Which orbitals give the best lower bound from a few operators: the π electrons of the singlet [N]C(=O)NN

The singlet CH₃N₃O (SMILES [N]C(=O)NN, with its heavy atoms numbered from the left). Bond lengths in Å: N1–C 1.25; C–N4 1.31. We keep 6 electrons in 4 delocalized RHF/6-31G orbitals, named by their main parts, and freeze the other 32. Filled in the mean field: 1 = p(N1) + p(C) + p(O) + p(N4), 2 = p(O) − p(N4), 3 = p(N1) − p(O) − p(N4). Empty: 4 = p(N1) − p(C) + p(N4).

Let a_p and b_p remove an up and a down electron from orbital p, and E_pq = a_p†a_q + b_p†b_q. Then H = Σ h_pq E_pq + ½ Σ (pq|rs) (E_pq E_rs − δ_qr E_ps) is defined by these rounded integrals, with h_pq = h_qp and (pq|rs) = (qp|rs) = (rs|pq). Any others are set to zero. That can drop small repulsion integrals, apart from their mean field, which we add to h. With that and the rounding, this H is only a model of the active space. Energies are in millihartree.
h11 = −2416, h22 = −2167, h33 = −2105, h44 = −1919, h12 = −105, h13 = 22, h14 = 70, h23 = 86, h24 = −63, h34 = 37
(11|11) = 416, (11|22) = 379, (11|33) = 393, (11|44) = 425, (22|22) = 463, (22|33) = 322, (22|44) = 360, (33|33) = 473, (33|44) = 400, (44|44) = 512
(12|12) = 130, (13|13) = 100, (14|14) = 81, (23|23) = 84, (24|24) = 55, (34|34) = 83
(11|12) = 37, (11|13) = −13, (11|14) = −26, (11|23) = −37, (11|24) = 23, (11|34) = −20, (22|12) = −36, (22|13) = −74, (22|14) = 17, (22|23) = 2, (22|24) = −44, (22|34) = −63, (33|12) = 75, (33|13) = 43, (33|14) = 32, (33|23) = −36, (33|24) = 47, (33|34) = 64, (44|12) = −14, (44|13) = 46, (44|14) = −69, (44|23) = 10, (44|24) = 13, (44|34) = −2
(12|13) = −21, (12|14) = 15, (12|23) = −96, (12|24) = 73, (12|34) = 17, (13|14) = −11, (13|23) = 46, (13|24) = 9, (13|34) = 70, (14|24) = −11, (14|34) = 34, (23|24) = −53, (23|34) = 18, (24|34) = 19

E₀ is the lowest energy of this finite-basis H for 6 electrons with total spin 0. ⟨H⟩ is linear in the moments γ_pq = ⟨E_pq⟩ and Γ(pq|rs) = ⟨E_pq E_rs⟩ − δ_qr γ_ps, the spin-free one- and two-electron reduced density matrices (RDMs). As H is real, we can take the state to be real, with γ_pq = γ_qp and Γ(pq|rs) = Γ(rs|pq) = Γ(qp|sr). Minimizing ⟨H⟩ over all values of the moments that meet a chosen set of necessary conditions is a semidefinite program, and gives a lower bound (the variational 2-RDM method, or bootstrap).

Our operators are the excitations E_pq, the triplet excitations M_pq = √6 b_p†a_q, the singlet pairs S_pq = b_q a_p + b_p a_q, the triplet pairs T_pq = √6 a_q a_p, the hole pairs S† and T†, and c_p = √2 a_p and c†. The square roots only clear fractions. Averaging a state over all directions of its spin leaves γ and Γ unchanged, so we always do so, for trial states too. Then γ and Γ determine the averages of our operators' products. Normal ordering gives
⟨E_pq†E_rs⟩ = δ_pr γ_qs + Γ(qp|rs)
⟨M_pq†M_rs⟩ = 3δ_pr γ_qs − Γ(qp|rs) − 2Γ(qs|rp)
⟨S_pq†S_rs⟩ = Γ(pr|qs) + Γ(ps|qr)
⟨T_pq†T_rs⟩ = Γ(pr|qs) − Γ(ps|qr)
For holes, add 2δ_pq w_rs + 2δ_rs w_pq − δ_ps w_rq − δ_rq w_ps to each Γ(pq|rs), where w = δ − γ.

The N-representability conditions that we impose are:
- Sum rules, two for the number of electrons and one for the total spin: Σ γ_pp = 6, Σ_r Γ(pq|rr) = 5γ_pq and Σ_r Γ(pr|rq) = −γ_pq.
- Box bounds: 0 ≤ γ_pp ≤ 2, 0 ≤ Γ(pp|qq) ≤ 4, and any other γ is within ±1 and Γ within ±2.
- ⟨A†A⟩ ≥ 0 for each single operator A above.
- The square O†O has ⟨O†O⟩ ≥ 0 for every real combination O of the operators in a chosen basis, so that their moment matrix ⟨A†B⟩ is positive semidefinite. It has a block for each type of operator, and the constant 1 counts as type E. Complete blocks give the P (S, T), Q (S†, T†) and G (E, M) conditions. With only two holes, Q alone would already be exact.

This H is small enough to diagonalize, so we do that first. To make a trial state, we take the main kets of the exact lowest state, and optimize and round their amplitudes. This trial state, which we don't normalize, gives an upper bound. In its kets, pq creates the singlet pair a_p†b_q† + a_q†b_p†, and pp creates a_p†b_p†.
ψ = 500|11 22 33⟩ − 51|11 22 44⟩ − 30|22 33 44⟩ + 21|13 22 44⟩ − 20|11 33 44⟩ − 14|11 22 34⟩ + 10|11 23 44⟩ − 8|14 22 33⟩ − 5|12 33 44⟩ + 3|11 24 33⟩
Its energy is U ≈ −8295.207, and its correlation energy, counted from its first ket, is 19.2. The orbitals hold 1.99, 2.00, 1.97 and 0.04 electrons. By the gap we mean U minus the lower bound, and by a gain or loss a rise or fall of the lower bound. We also solve with complete blocks beforehand, and use that bound and E₀ to judge our progress and decide when to stop.

We start with an empty basis. The bound is then −16538.

A complete block is the same condition in any orbitals, but a few operators are not, and nor are the box bounds. We add up to 16 operators in these orbitals, and then start again in atom-centred orbitals and localized orbitals that span the same space. To set that budget, we made a first run in each set of orbitals, not shown here. Each could go past 16 operators while its gap was still large, but had to stop once it had 28 or more. They added 16, 25 and 18 respectively. We took the smallest number, but at least 16. At each step we look for single operators or small groups that would rule out the current minimizer, and shortlist them, mainly by cheap estimates that use ψ. We try each candidate by solving again, and keep the one that raises the bound most per operator. Those that we show or work through are picked afterwards: the winner, and a sample that favours large gains and violations. Choices are made before rounding, and ties or very near ties are broken arbitrarily. Gains, losses and computed bounds follow from the rounded gaps, so a very small gain or loss shows as zero. Moments, matrix entries, weights and other diagnostics are each rounded from unrounded values, so they can disagree in the last digits, or show as zero when small. Numbers are computed in floating point unless they are called proved. Proved bounds are rounded outwards, and the windows between them come from the printed numbers, as do percentages. By the minimizer we mean the optimal moments, taken near their analytic centre if they aren't unique.

The dual solution is a certificate: it writes ⟨H⟩ as the bound plus nonnegative terms, such as weighted squares. A term's slack is its value in ψ, so the slacks add up to the gap and show where the bound, or ψ, falls short. In a tight certificate, an operator's square can therefore have a large weight only if the operator nearly annihilates ψ. A certificate's split into squares isn't unique, so squares that we quote in different places can come from different splits.

Step 1. The gap is 8243. We try 22 candidates, and show 7.
Terms with most slack, taking at most one from each block: 209(2 − Γ(12|23)) has 416; 192(2 − Γ(12|32)) has 383; 155(2 − Γ(14|44)) has 310.
The off-diagonal moments that lower the minimizer's energy most, relative to ψ, are Γ(12|32) = 2 (0.00 in ψ; coefficient −192 in ⟨H⟩, counting every term with this moment), Γ(12|23) = 2 (0.01 in ψ; coefficient −192 in ⟨H⟩) and Γ(12|33) = −2 (0.00 in ψ; coefficient 150 in ⟨H⟩).
Gains from some candidates: E12, E21 and E23 → 1164; M13 and M22 → 780; M13, M32 and M33 → 560; M14, M31 and M33 → 748; M14, M34 and M44 → 942; M21 and M23 → 620; S12† and S23† → 775.
A larger group can help where its members can't. So when progress is slow, we may also add many of a block's operators at once, and repeatedly drop those that the certificate needs least. Of the groups along the way that are small enough for one step (never over 14) and keep over 15% of the gain that the pruning starts with, we take the one that gains most per operator. Blocks that are hardly violated or lack fewer than four operators are left out. A dash means that the operators added gain too little to be worth pruning, or that pruning left no such group.
block | lowest eigenvalue if complete | missing operators | gain from all | group left by pruning | its gain | per operator
E | −16 | 17 | 8210 | E21, E23, E24, E31, E32, E33, E34 | 3859 | 551
M | −27 | 16 | 7965 | M11, M12, M13, M14, M23, M24, M32, M33, M34, M44 | 6707 | 671
S | −16 | 10 | 6444 | S11, S12, S13, S14, S22, S23, S24, S33, S34, S44 | 6444 | 644
S† | −18 | 10 | 7752 | S11†, S12†, S13†, S14†, S22†, S23†, S24†, S33†, S34†, S44† | 7752 | 775
T | −0.61 | 6 | 0 | – | – | –
T† | −2.0 | 6 | 0 | – | – | –
We keep S11†, S12†, S13†, S14†, S22†, S23†, S24†, S33†, S34† and S44†.

Step 2. The gap is 491. We try 22 candidates, and show 11.
(a) The minimizer has Γ(14|22) = 2 (−0.05 in ψ; coefficient 34 in ⟨H⟩) and Γ(12|24) = −2.00 (0.03 in ψ; coefficient 146 in ⟨H⟩). For A = T12†, B = T14† and C = T24†,
⟨A†A⟩ = 6 − 3γ11 − 3γ22 + Γ(11|22) − Γ(12|21) = 0
⟨A†B⟩ = −3γ24 + Γ(11|24) − Γ(12|41) = 4.00, ⟨B†B⟩ = 6 − 3γ11 − 3γ44 + Γ(11|44) − Γ(14|41) = 0
⟨A†C⟩ = 3γ14 + Γ(12|24) − Γ(14|22) = −4.00, ⟨B†C⟩ = −3γ12 + Γ(12|44) − Γ(14|42) = 4.00, ⟨C†C⟩ = 6 − 3γ22 − 3γ44 + Γ(22|44) − Γ(24|42) = 0
So O = A − B + C has ⟨O†O⟩ = −24, against 0 in ψ.
Adding T12†, T14† and T24† would constrain Γ(12|44), Γ(11|24) and Γ(14|22), whose box-bound terms have slack 58 + 45 + 27 = 130. They gain 284.
(b) The minimizer has Γ(14|22) = 2 (−0.05 in ψ; coefficient 34 in ⟨H⟩) and Γ(12|24) = −2.00 (0.03 in ψ; coefficient 146 in ⟨H⟩). For A = T12†, B = T14†, C = T24† and D = T34†,
⟨A†A⟩ = 6 − 3γ11 − 3γ22 + Γ(11|22) − Γ(12|21) = 0
⟨A†B⟩ = −3γ24 + Γ(11|24) − Γ(12|41) = 4.00, ⟨B†B⟩ = 6 − 3γ11 − 3γ44 + Γ(11|44) − Γ(14|41) = 0
⟨A†C⟩ = 3γ14 + Γ(12|24) − Γ(14|22) = −4.00, ⟨B†C⟩ = −3γ12 + Γ(12|44) − Γ(14|42) = 4.00, ⟨C†C⟩ = 6 − 3γ22 − 3γ44 + Γ(22|44) − Γ(24|42) = 0
⟨A†D⟩ = Γ(13|24) − Γ(14|23) = −4.00, ⟨B†D⟩ = −3γ13 + Γ(13|44) − Γ(14|43) = 3.95, ⟨C†D⟩ = −3γ23 + Γ(23|44) − Γ(24|43) = −3.99, ⟨D†D⟩ = 6 − 3γ33 − 3γ44 + Γ(33|44) − Γ(34|43) = 0
So O = A − B + C + D has ⟨O†O⟩ = −48, against 0 in ψ.
Adding T12†, T14†, T24† and T34† would constrain Γ(12|44), Γ(11|24), Γ(14|23), Γ(23|44) and Γ(14|22), whose box-bound terms have slack 58 + 45 + 36 + 28 + 27 = 194. They gain 387.
Gains from other candidates: E13 and E23 → 128; M12, M14 and M33 → 281; M12, M14, M33 and M34 → 349; M21 and M33 → 128; T12, T14, T24 and T34 → 339; T12† and T14† → 84; T13†, T23† and T34† → 284; T13† and T24† → 68; T14† and T23† → 32.
We keep T12†, T14†, T24† and T34†. The new certificate has T12† in the square of T12† − 0.015 T14† + …, with weight 688, and its cross terms with T12† supply 21 of the coefficient 30 of Γ(12|41) in ⟨H⟩.

In tables, O combines the new operators, and perhaps some already in the basis, so that its square has a negative average at the minimizer.

Steps 3 and 4, showing only what we keep:
step | gap | add | O | ⟨O†O⟩ | in ψ | gain
3 | 103.8 | T13† | T13† + T24† | −8.0 | 0 | 71.8
4 | 32.0 | T23† | T14† + T23† | −8.0 | 0 | 32.0

With 16 operators added, the bound is −8295.212 and the gap is 0.005.

The sum-of-squares certificate for the conditions that we chose, rounded to rational numbers and verified in exact arithmetic, proves E₀ ≥ −8295.213. These are some of its main squares:
weight | operator | slack
636 | S12† − 0.18 S23† + 0.13 S24† − 0.05 S13† + … | 0.002
536 | S13† + 0.16 S34† + 0.12 S23† − 0.09 S22† + … | 0.0005
433 | S23† − 0.1 S24† + 0.04 S14† + 0.04 S34† + … | 0.0001
Since S12† puts an electron into the nearly full p(O) − p(N4), it nearly annihilates ψ, and its square averages to only 0.0004 there.
Since S13† puts an electron into the nearly full orbital 1, it nearly annihilates ψ, and its square averages to only 0.0069 there.

With the trial state, we have proved −8295.213 ≤ E₀ ≤ −8295.207, a window of 0.006, or 0.031% of ψ's correlation energy. Our earlier diagonalization gave E₀ ≈ −8295.2126, so the lower bound is off by 0.0004 and the upper by 0.0056.

Now take atom-centred orbitals. In terms of the first set of orbitals χ, they are:
1 = p(N1) ≈ 0.41χ1 + 0.14χ2 + 0.77χ3 + 0.48χ4
2 = p(C) ≈ 0.58χ1 − 0.11χ2 + 0.20χ3 − 0.78χ4
3 = p(O) ≈ 0.56χ1 + 0.60χ2 − 0.53χ3 + 0.20χ4
4 = p(N4) ≈ 0.42χ1 − 0.78χ2 − 0.30χ3 + 0.35χ4
The integrals are rounded afresh, so E₀ may change a little:
h11 = −2050, h22 = −2168, h33 = −2365, h44 = −2025, h12 = −149, h13 = −54, h14 = 9, h23 = −119, h24 = −125, h34 = 6
(11|11) = 724, (11|22) = 355, (11|33) = 302, (11|44) = 203, (22|22) = 665, (22|33) = 345, (22|44) = 347, (33|33) = 807, (33|44) = 207, (44|44) = 708
(12|12) = 4, (23|23) = 3, (24|24) = 4
(11|12) = −7, (11|13) = 3, (11|14) = 10, (11|24) = −8, (22|12) = −6, (22|13) = 3, (22|23) = −3, (22|24) = −8, (33|23) = −6, (33|24) = −6, (33|34) = 6, (44|12) = −8, (44|14) = 11, (44|23) = −4, (44|24) = −8, (44|34) = 5

As before, we first diagonalize H, solve with complete blocks, and make a trial state:
ψ = 200|11 33 44⟩ + 159|12 33 44⟩ + 100|11 24 33⟩ − 71|14 22 33⟩ + 56|22 33 44⟩ + 52|11 23 44⟩ − 39|13 22 44⟩ + 26|11 22 33⟩ − 23|11 22 34⟩ + 7|11 22 44⟩
Its energy is U ≈ −8294.318, and its correlation energy, counted from the determinant of its most occupied natural orbitals, is 20. The orbitals hold 1.48, 0.84, 1.93 and 1.76 electrons, each rounded separately.

With the same starting basis, the bound is −9147.

Steps 1 to 6, showing only what we keep:
step | gap | add | O | ⟨O†O⟩ | in ψ | gain
1 | 853 | c1†, c2†, c3† | c3† + 0.7 c1† + 0.7 c2† | −2.8 | 0.02 | 317
2 | 536 | c4† | c3† − c4† | −2.0 | 0.05 | 243
3 | 293.4 | E13, E43 | E43 − 0.9 E13 | −2.8 | 0.06 | 31.8
4 | 261.6 | E22 | E22 − 0.9 E43 + 0.8 E13 | −5.1 | 1.1 | 23.0
5 | 238.6 | E11 | E11 − E43 + 0.9 E13 | −5.8 | 2.4 | 26.3
6 | 212.3 | E23 | E23 + 0.9 E13 + 0.7 E11 | −4.8 | 1.7 | 26.2

Step 7. The gap is 186.1. We try 22 candidates, and show 8.
Off the diagonal, the energy is lowered most by Γ(14|44) = −2 (−0.31 in ψ; coefficient 22 in ⟨H⟩), Γ(33|34) = −2 (−0.13 in ψ; coefficient 12 in ⟨H⟩) and Γ(23|33) = 2 (0.28 in ψ; coefficient −12 in ⟨H⟩).
add | O | ⟨O†O⟩ | in ψ | gain
1 | E11 + E23 − 1 | −2.0 | 2.1 | 14.4
E12 | E12 − 0.9 E11 | −2.1 | 0.47 | 2.4
E24 | E24 − 0.9 E11 − 0.9 E23 | −3.7 | 3.4 | 3.8
E33 | E23 + 0.9 E11 − 0.8 E33 | −4.3 | 2.0 | 17.3
M32, M33, M34 | M32 + M33 − M34 | −31 | 0.4 | 24.3
S23†, S33† | S23† − S33† | −6.7 | 0.10 | 11.4
T14, T24 | T24 − 0.9 T14 | −2.4 | 0.77 | 15.8
T14†, T24† | T14† − T24† | −3.2 | 0 | 18.9
We keep E33, which counts the electrons in p(O). To see why E11 and E33 go together, note that E11|11 33 44⟩ = E33|11 33 44⟩. So this ket of ψ is annihilated by E11 − E33. Its square averages to 0.60 in ψ, against 2.5 for E11 alone. The new certificate has E33 in the square of E11 − 0.74 E33 + 0.47 E23 − 0.22 E43 + …, with weight 6.2, and its cross terms with E33 supply −4.3 of the coefficient −12 of Γ(23|33) in ⟨H⟩.

Step 8. The gap is 168.8. We try 22 candidates.
Terms with most slack: 20(2 − Γ(12|24)) has 29; the square of c2† + 0.85 c1† + 0.51 c3† + 0.32 c4† with weight 195 has 15.
As a check, we then solve for each operator not yet in block E, with these gains: the constant → 5.8; E12 → 11.8; E14 → 0.0; E21 → 10.8; E24 → 6.7; E31 → 5.9; E32 → 13.6; E34 → 3.3; E41 → 0.0; E42 → 6.1; E44 → 5.8.
The best of these is also the best of our candidates. We keep E32, which moves an electron from p(C) to p(O).

Step 9. The gap is 155.2. We try 22 candidates, and show 8.
Slack in each block or other part of the certificate, leaving out any that rounds to zero: box bounds 85, single operators 21, E 33, c† 16.
(a) The minimizer has Γ(11|12) = 2 (0.61 in ψ; coefficient −14 in ⟨H⟩), γ11 = 1.33, γ12 = 0.83, γ22 = 0.97, Γ(11|11) = 0.67 and Γ(12|21) = 0.36. For O = E12 − 0.9 E11,
⟨O†O⟩ = [γ22 + Γ(12|21)] + 0.81[γ11 + Γ(11|11)] − 1.8[γ12 + Γ(11|12)] = 1.33 + 1.62 − 5.09 = −2.14, against 0.47 in ψ.
Adding E12 would constrain Γ(11|12), whose box-bound term has slack 3. It gains 12.4.
(b) The minimizer has Γ(24|33) = −1.45 (1.03 in ψ; coefficient −12 in ⟨H⟩), Γ(11|24) = 2 (0.88 in ψ; coefficient −16 in ⟨H⟩), γ33 = 1.93, γ44 = 1.76, Γ(11|33) = 2.53, Γ(24|42) = −0.51 and Γ(33|33) = 1.86. For O = E11 − E24 − 0.7 E33,
⟨O†O⟩ = [γ11 + Γ(11|11)] + [γ44 + Γ(24|42)] + 0.49[γ33 + Γ(33|33)] − 2Γ(11|24) − 1.4Γ(11|33) + 1.4Γ(24|33) = 2.00 + 1.25 + 1.86 − 4.00 − 3.54 − 2.03 = −4.46, against 1.4 in ψ.
Adding E24 would constrain Γ(11|24), whose box-bound term has slack 4. It gains 6.1.
Gains from other candidates: the constant → 8.9; E21 → 10.0; E31 → 4.8; E44 → 8.9; M12 and M44 → 11.6; M32, M34 and M44 → 13.4.
We keep E12, which moves an electron from p(C) to p(N1). The new certificate has E12 in the square of E11 − 0.84 E33 + 0.74 E22 − 0.61 E12 + …, with weight 6.2, and its cross terms with E12 supply −7.6 of the coefficient −14 of Γ(11|12) in ⟨H⟩.

Steps 10 to 13, showing only what we keep:
step | gap | add | O | ⟨O†O⟩ | in ψ | gain
10 | 142.8 | E42 | E42 − 0.8 E11 + 0.6 E33 | −4.5 | 0.45 | 31.6
11 | 111.2 | E21 | E21 + 0.9 E12 − 0.9 E22 | −3.8 | 1.2 | 26.9
12 | 84.3 | 1 | E43 − 0.7 E11 + 0.9 | −0.71 | 0.49 | 36.3
13 | 48.0 | E24 | E42 + 0.8 E24 | −1.9 | 1.4 | 14.8

With 16 operators added, the bound is −8327.5 and the gap is 33.2.

The sum-of-squares certificate for the conditions that we chose, rounded to rational numbers and verified in exact arithmetic, proves E₀ ≥ −8327.6. These are some of its main squares:
weight | operator | slack
263 | c3† + 0.37 c2† + 0.22 c1† − 0.05 c4† | 0.8
233 | E22 − 0.25 E24 + 0.25 E42 − 1.5 + … | 7.1
59 | c4† + 0.68 c2† + 0.3 c1† | 0.9
The operator c2† + 1.5 c1† puts an electron into the bonding combination of p(C) and p(N1), φ2 + 1.5φ1 (where φ_p is orbital p), which already holds 1.97 electrons. So its square averages to only 0.11 in ψ, against 1.2 for c2† alone.

With the trial state, we have proved −8327.6 ≤ E₀ ≤ −8294.3, a window of 33.3, or 1.7 times ψ's correlation energy. Our earlier diagonalization gave E₀ ≈ −8294.32, so the lower bound is off by 33.28 and the upper by 0.02.

Now take localized orbitals. In terms of the first set of orbitals χ, they are:
1 = p(N4) ≈ 0.52χ1 − 0.80χ2 − 0.29χ3
2 = p(O) ≈ 0.61χ1 + 0.59χ2 − 0.53χ3
3 = π(N1–C) ≈ 0.59χ1 + 0.10χ2 + 0.80χ3
4 = π*(N1–C–N4) ≈ χ4
The integrals are rounded afresh, so E₀ may change a little:
h11 = −2109, h22 = −2386, h33 = −2193, h44 = −1919, h12 = −39, h13 = −98, h14 = 77, h23 = −120, h24 = −14, h34 = 65
(11|11) = 611, (11|22) = 225, (11|33) = 253, (11|44) = 383, (22|22) = 763, (22|33) = 319, (22|44) = 349, (33|33) = 572, (33|44) = 452, (44|44) = 512
(12|12) = 2, (13|13) = 10, (14|14) = 72, (23|23) = 6, (24|24) = 31, (34|34) = 116
(11|12) = −7, (11|14) = 104, (11|23) = 13, (11|24) = −27, (11|34) = −67, (22|12) = −5, (22|13) = 12, (22|14) = −42, (22|23) = −12, (22|24) = 94, (22|34) = −22, (33|12) = 11, (33|13) = −7, (33|14) = −65, (33|23) = −8, (33|24) = −27, (33|34) = 90, (44|12) = 11, (44|13) = 22, (44|14) = −46, (44|23) = 13, (44|24) = −33, (44|34) = −42
(12|13) = 2, (12|14) = −9, (12|23) = 2, (12|24) = −5, (12|34) = −2, (13|14) = −14, (13|23) = 5, (13|24) = −3, (13|34) = −29, (14|23) = −2, (14|24) = 4, (14|34) = 2, (23|24) = −7, (23|34) = −20, (24|34) = 7

As before, we first diagonalize H, solve with complete blocks, and make a trial state:
ψ = 100|11 22 33⟩ − 13|11 22 44⟩ − 5|22 33 44⟩ − 3|11 22 34⟩ − 2|11 33 44⟩
Its energy is U ≈ −8296.896, and its correlation energy, counted from its first ket, is 18.9. The orbitals hold 2.00, 2.00, 1.97 and 0.04 electrons, each rounded separately.

With the same starting basis, the bound is −12411.

Step 1. The gap is 4114. We try 22 candidates, and show 11.
(a) The minimizer has Γ(22|24) = −2 (0.00 in ψ; coefficient 188 in ⟨H⟩), γ22 = 2, Γ(22|22) = 2, Γ(22|44) = 0 and Γ(24|42) = 0. For O = M22 − 0.6 M42,
⟨O†O⟩ = [3γ22 − 3Γ(22|22)] + 0.36[3γ22 − 2Γ(22|44) − Γ(24|42)] + 3.6Γ(22|24) = 0.00 + 2.16 − 7.20 = −5.04, against 2.1 in ψ.
Adding M22 and M42 would constrain Γ(22|24), whose box-bound term has slack 461. They gain 425.
(b) The minimizer has Γ(11|14) = −2 (0.00 in ψ; coefficient 208 in ⟨H⟩), γ14 = 0.67 (0.00 in ψ; coefficient 154 in ⟨H⟩), γ11 = 2, γ44 = 0, Γ(11|11) = 2, Γ(11|44) = 0 and Γ(14|41) = 0. For O = M11 − M14,
⟨O†O⟩ = [3γ11 − 3Γ(11|11)] + [3γ44 − 2Γ(11|44) − Γ(14|41)] − 2[3γ14 − 3Γ(11|14)] = 0.00 + 0.00 − 16.02 = −16.02, against less than 0.1 in ψ.
Adding M11 and M14 would constrain Γ(11|14), whose box-bound term has slack 600. They gain 745.
(c) For O = S14 + 0.6 S11,
⟨O†O⟩ = [Γ(11|44) + Γ(14|41)] + 0.72Γ(11|11) + 2.4Γ(11|14) = 0.00 + 1.44 − 4.80 = −3.36, against 1.5 in ψ.
Adding S11 and S14 would constrain Γ(11|14), whose box-bound term has slack 600. They gain 527.
Gains from other candidates: M12, M33 and M34 → 641; M21, M33 and M34 → 635; M22 and M24 → 693; M31 and M34 → 140; S22 and S24 → 425; S11† and S14† → 745; S22† and S24† → 693; S33† and S34† → 549.
We keep M11 and M14. The new certificate has M14 in the square of M14 − 0.93 M11, with weight 56.

Step 2. The gap is 3369. We try 22 candidates, and show 12.
Terms with most slack: 240(2 + Γ(33|34)) has 465; 230(2 + Γ(22|24)) has 461.
(a) The minimizer has Γ(33|34) = −2 (−0.06 in ψ; coefficient 180 in ⟨H⟩), γ34 = 0.80 (−0.05 in ψ; coefficient 130 in ⟨H⟩), γ33 = 2, γ44 = 0, Γ(33|33) = 2, Γ(33|44) = 0 and Γ(34|43) = 0. For O = M33 − M34,
⟨O†O⟩ = [3γ33 − 3Γ(33|33)] + [3γ44 − 2Γ(33|44) − Γ(34|43)] − 2[3γ34 − 3Γ(33|34)] = 0.00 + 0.00 − 16.80 = −16.80, against 0.1 in ψ.
Adding M33 and M34 would constrain Γ(33|34), Γ(11|34), Γ(13|34), Γ(14|43) and 2 more, whose box-bound terms have slack 465 + 215 + 96 + 73 + 92 = 941. They gain 815, and separately they gain 162 and 74.
(b) The minimizer has Γ(33|34) = −2 (−0.06 in ψ; coefficient 180 in ⟨H⟩) and Γ(13|32) = −2 (0.00 in ψ; coefficient 10 in ⟨H⟩). For A = M33, B = M34 and C = M12,
⟨A†A⟩ = 3γ33 − 3Γ(33|33) = 0
⟨A†B⟩ = 3γ34 − 3Γ(33|34) = 8.40, ⟨B†B⟩ = 3γ44 − 2Γ(33|44) − Γ(34|43) = 0
⟨A†C⟩ = −Γ(12|33) − 2Γ(13|32) = 6, ⟨B†C⟩ = −Γ(12|43) − 2Γ(13|42) = −6, ⟨C†C⟩ = 3γ22 − 2Γ(11|22) − Γ(12|21) = 0
So O = A − B − 0.9C has ⟨O†O⟩ = −38, against 0.1 in ψ.
Adding M12, M33 and M34 would constrain Γ(33|34), Γ(11|34), Γ(11|24), Γ(13|34) and 9 more, whose box-bound terms have slack 465 + 215 + 103 + 96 + 321 = 1200. They gain 922, and separately they gain 77, 162 and 74.
(c) For O = S33† + S34†,
⟨O†O⟩ = [4 − 4γ33 + 2Γ(33|33)] + [2 − γ33 − γ44 + Γ(33|44) + Γ(34|43)] + 2[2Γ(33|34) − 2γ34] = 0.00 + 0.00 − 11.20 = −11.20, against less than 0.1 in ψ.
Adding S33† and S34† would constrain Γ(33|34), whose box-bound term has slack 465. They gain 549.
Gains from other candidates: M12 → 77; M13 → 62; M21 → 115; M33 → 162; M34 → 74; M41 → 155; M42 → 37; S33 and S34 → 435; S22† and S24† → 693.
We keep M33 and M34. The new certificate has M34 in the square of M34 − 0.96 M33 + 0.13 M11 − 0.11 M14, with weight 46, and its cross terms with M34 supply 20 of the coefficient 44 of Γ(13|44) in ⟨H⟩.

Steps 3 to 10, showing only what we keep:
step | gap | add | O | ⟨O†O⟩ | in ψ | gain
3 | 2554 | M13, M21, M22, M24 | M22 − M24 − 0.9 M13 + 0.8 M21 | −54 | <0.1 | 1423
4 | 1131 | M23 | M23 + M34 | −12 | 0.1 | 324
5 | 807 | M43 | M43 − 0.8 M24 − 0.8 M34 | −17 | 4.7 | 250
6 | 557 | M31 | M31 + 0.7 M14 − 0.7 M23 | −16 | 0.1 | 239
7 | 318 | M41 | M41 − 0.9 M14 − 0.9 M24 | −16 | 5.4 | 161
8 | 157.4 | M42 | M42 + 0.9 M21 + 0.9 M23 | −17 | 5.9 | 94.7
9 | 62.7 | M32 | M23 − M32 | −11 | 0.1 | 41.3
10 | 21.39 | M12 | M12 − M21 | −12 | <0.1 | 9.61

With 15 operators added, the bound is −8308.68 and the gap is 11.78. We stop here, because our budget has room for only 1 more operator, and we find no candidate that fits.

The sum-of-squares certificate for the conditions that we chose, rounded to rational numbers and verified in exact arithmetic, proves E₀ ≥ −8308.68. These are some of its main squares:
weight | operator | slack
129 | M11 + 0.8 M33 + 0.74 M22 − 0.42 M14 + … | 1.2
115 | M34 + 0.28 M31 − 0.25 M33 − 0.17 M43 + … | 2.1
86 | M14 + 0.41 M13 + 0.35 M33 + 0.25 M22 + … | 2.4
Note that M34|11 22 44⟩ = −M43|11 22 33⟩. These kets have amplitudes −13 and 100 in ψ, so they cancel in M34 − 0.13 M43. Its square averages to 0 in ψ, against 0.10 for M34 alone.

With the trial state, we have proved −8308.68 ≤ E₀ ≤ −8296.89, a window of 11.79, or 62% of ψ's correlation energy. Our earlier diagonalization gave E₀ ≈ −8297.21, so the lower bound is off by 11.47 and the upper by 0.32.

Each set of orbitals has its own trial state, and complete blocks would leave them gaps of 0.005, 0.006 and 0.314. So to compare them, we give how far each gap is above that:
operators added, at most | delocalized orbitals | atom-centred orbitals | localized orbitals
0 | 8243 | 853 | 4114
3 | 8243 | 536 | 3369
6 | 8243 | 261.6 | 2554
10 | 491 | 168.8 | 557
13 | 491 | 111.2 | 62.4
16 | 0.000 | 33.2 | 11.47
The search in localized orbitals stopped at 15 operators, so its column can't improve beyond that.